The fourth gap of the optical superlattice 1.5 cos 2x − 4 cos 4x

An atom on the infinite line has H = −d²/dx² + V with V = 1.5 cos 2x − 4 cos 4x, of period π, in recoil units. Bound the gap between bands 4 and 5.

Bounds are rounded outwards (lower ones down, upper ones up). Percentages, and bounds on the gap for this V, come from the printed numbers.

V is even, so by Floquet theory gap n lies between the levels aₙ and bₙ that grow out of cos nx and sin nx. Here they are a₄ and b₄, of period π. Adding the amplitudes gives V ≥ v = −5.5.

a₄ is the third level among 1, cos 2x, cos 4x, …, where
V × 1 = 1.5 cos 2x − 4 cos 4x
V cos 2x = 0.75 − 2 cos 2x + 0.75 cos 4x − 2 cos 6x
V cos 4x = −2 + 0.75 cos 2x + 0.75 cos 6x − 2 cos 8x
V cos 6x = −2 cos 2x + 0.75 cos 4x + 0.75 cos 8x − 2 cos 10x
V cos 8x = −2 cos 4x + 0.75 cos 6x + 0.75 cos 10x − 2 cos 12x
Twice the mean of f(H − E)g, for f and g up to cos 8x, is the matrix

  [−2E, 1.5, −4, 0, 0]
  [1.5, 2 − E, 0.75, −2, 0]
  [−4, 0.75, 16 − E, 0.75, −2]
  [0, −2, 0.75, 36 − E, 0.75]
  [0, 0, −2, 0.75, 64 − E]

At E = 16.4014 its pivots in Gaussian elimination (exact in sign) are −32.8, −14.3, 0.109, 15.7 and −0.0382. As three are negative, min–max gives a₄ < 16.4014. On the omitted waves H − E ≥ q² + v − E, where q ≥ 10 is the wave number. So the Schur complement is at least the matrix minus Σ uuᵀ/(q² + v − E), with u each wave's column of couplings. For the lower bound take E = 16.4011:

omitted | u | denominator
cos 10x | (0, 0, 0, −2, 0.75) | 100 − 5.5 − 16.4011 = 78.0989
cos 12x | (0, 0, 0, 0, −2) | 144 − 5.5 − 16.4011 = 122.0989

The entries that change are
(4, 4): 19.5989 − 4/78.0989 ≈ 19.547683
(4, 5): 0.75 + 1.5/78.0989 ≈ 0.769206
(5, 5): 47.5989 − 0.5625/78.0989 − 4/122.0989 ≈ 47.558937

The pivots become −32.8, −14.3, 0.109, 15.7 and 0.0255. As only two are negative, a₄ ≥ 16.4011.

b₄ is the second level among sin 2x, sin 4x, sin 6x, …, where
V sin 2x = 2 sin 2x + 0.75 sin 4x − 2 sin 6x
V sin 4x = 0.75 sin 2x + 0.75 sin 6x − 2 sin 8x
V sin 6x = −2 sin 2x + 0.75 sin 4x + 0.75 sin 8x − 2 sin 10x
V sin 8x = −2 sin 4x + 0.75 sin 6x + 0.75 sin 10x − 2 sin 12x
V sin 10x = −2 sin 6x + 0.75 sin 8x + 0.75 sin 12x − 2 sin 14x
Up to sin 10x the matrix is

  [6 − E, 0.75, −2, 0, 0]
  [0.75, 16 − E, 0.75, −2, 0]
  [−2, 0.75, 36 − E, 0.75, −2]
  [0, −2, 0.75, 64 − E, 0.75]
  [0, 0, −2, 0.75, 100 − E]

At E = 15.9538 its pivots are −9.95, 0.103, 17.0, 0.00242 and −1941. As two are negative, b₄ < 15.9538. For the lower bound take E = 15.9536:

omitted | u | denominator
sin 12x | (0, 0, 0, −2, 0.75) | 144 − 5.5 − 15.9536 = 122.5464
sin 14x | (0, 0, 0, 0, −2) | 196 − 5.5 − 15.9536 = 174.5464

The entries that change are
(4, 4): 48.0464 − 4/122.5464 ≈ 48.01376
(4, 5): 0.75 + 1.5/122.5464 ≈ 0.76224
(5, 5): 84.0464 − 0.5625/122.5464 − 4/174.5464 ≈ 84.01889

The pivots become −9.95, 0.103, 17.0, 0.0834 and 24.4. As only one is negative, b₄ ≥ 15.9536.

So 0.4473 ≤ a₄ − b₄ ≤ 0.4478. With other numbers of waves in each sector:

waves | b₄ | a₄ | uncertainty/gap | time
3 | [15.942, 16.039] | [16.38, 16.51] | 51% | 14 ms
4 | [15.95363, 15.95381] | [16.390, 16.485] | 21% | 9 ms
5 | [15.953642, 15.953702] | [16.40114, 16.40134] | 0.058% | 12 ms
6 | [15.95364531, 15.95364537] | [16.401152, 16.401211] | 0.013% | 9 ms
7 | [15.95364531, 15.95364533] | [16.40115461, 16.40115468] | 2.0×10⁻⁵% | 2 ms

The gap therefore lies in [0.44750928, 0.44750937].

Perturbatively, a₄ − b₄ is about twice the amplitude for scattering from wave number −4 to 4. Keeping only forward steps:
−4 → −2 → 0 → 2 → 4: 0.75×0.75×0.75×0.75/(12×16×12) ≈ 0.000137
−4 → −2 → 0 → 4: 0.75×0.75×(−2)/(12×16) ≈ −0.00586
−4 → −2 → 2 → 4: 0.75×(−2)×0.75/(12×12) ≈ −0.00781
−4 → 0 → 2 → 4: (−2)×0.75×0.75/(16×12) ≈ −0.00586
−4 → 0 → 4: (−2)×(−2)/16 ≈ 0.250
Twice their sum is about 0.461, which is 1.03 times the true value.

Changing one amplitude:

amplitude of cos 4x | a₄ − b₄
4 | [0.521, 0.522]
0 | [0.000273, 0.000274]
−2 | [0.104, 0.105]
−4 | [0.447, 0.448]
−8 | [1.73, 1.74]
−12 | [3.60, 3.61]